Barta's bound for the XY model on a 16-site fragment of the kagome lattice

For 16 spins 1/2, H = Σ (−SᵢˣSⱼˣ − SᵢʸSⱼʸ) over 24 bonds: the path 4–5–…–9, 1–4, 1–5, 2–6, 2–7, 3–8, 3–9, 5–10, 6–10, 7–11, 8–11, 10–12, 10–13, 11–14, 11–15, 12–13, 13–14, 13–16, 14–15, 14–16. Bound the lowest energy E with total Sᶻ = 0, and the step from E to the lowest energy with Sᶻ = 1.

Bounds are rounded outwards (lower ones down, upper ones up) unless marked “about”, and the stars' minima are rounded down. Errors and the step's range come from the printed bounds.

Every exchange element is −1/2, though the graph has odd loops, so E ≥ min Hψ/ψ for any ψ > 0 on the 12,870 configurations with 8 spins down. If a counts antiparallel bonds, ψ = 1 has Hψ/ψ = −0.5a. As a is at most 16 and averages 24×2×8×8/(16×15) = 64/5, −8 ≤ E ≤ −6.400.

Take ψ = tᵃ with t = 1.16. Exchanging an antiparallel bond's spins adds −½t^(the change in a) to the diagonal energy. The worst configuration at each a:
a | configurations | down spins of the worst | Hψ/ψ
16 | 2308 | {1,2,3,5,10,11,13,14} | −½(14 + 2t⁻²) ≥ −7.744
14 | 4018 | {1,2,3,4,7,12,13,14} | −½(5t² + 8 + t⁻²) ≥ −7.736
12 | 3924 | {1,2,4,7,8,11,12,13} | −½(t⁴ + 8t² + 3) ≥ −7.788
10 | 1884 | {2,3,5,6,9,10,12,15} | −½(2t⁴ + 8t²) ≥ −7.194
8 | 614 | {2,3,6,7,8,10,12,13} | −½(4t⁴ + 2t² + 2) ≥ −5.967
6 | 114 | {2,3,5…10} | −½(3t⁴ + 3t²) ≥ −4.735
4 | 8 | {1,2,4,5,6,7,10,12} | −½(3t⁴ + t²) ≥ −3.389
So E ≥ −7.788. Raising t worsens the row a = 12, and lowering it a = 16. Numerically, those values of a hold 10% and 53% of the true state's weight.

For comparison, a star of d bonds with Sᶻ = m has its lowest level at −Δ/4 − ½√((d+1)²/4 + (Δ² − 1)m²) if |m| ≤ (d − 1)/2, where Δ = 0 is the zz coupling. Its polarized states, at Δd/4, lie higher. H is half the sum of the stars of 2 and 4 bonds around every site, with the minima −½√(1.5² − 1×0.5²) and −½√(2.5² − 1×0.5²), so E ≥ ½(−8×0.708 − 8×1.225) = −7.732.

The eigenvector certifies −7.06834 ≤ E ≤ −7.06833. Barta's and Rayleigh's bounds, each optimized, with parameters counted after symmetry and errors relative to that upper end:
  tᵃ (1 parameter): −7.748 (9.6%) and −6.923 (2.1%)
  a factor per bond (12 parameters, 0.1 s): −7.426 (5.1%) and −7.016 (0.74%)
  + pairs at distance 2 (26 parameters, 0.4 s): −7.223 (2.2%) and −7.0608 (0.11%)
  + all pairs (42 parameters, 0.6 s): −7.135 (0.94%) and −7.06742 (0.013%)
Rayleigh's best t is about 1.251, and at its unrounded value Barta's bound is about −9.0.

With 7 spins down, such functions give [−7.054, −6.9703]. So by them alone the step lies between −7.054 + 7.06742 = 0.01342 and −6.9703 + 7.135 = 0.1647. That sector's eigenvector certifies [−6.97156, −6.97155], and the two eigenvectors narrow the difference to [0.09677, 0.09679].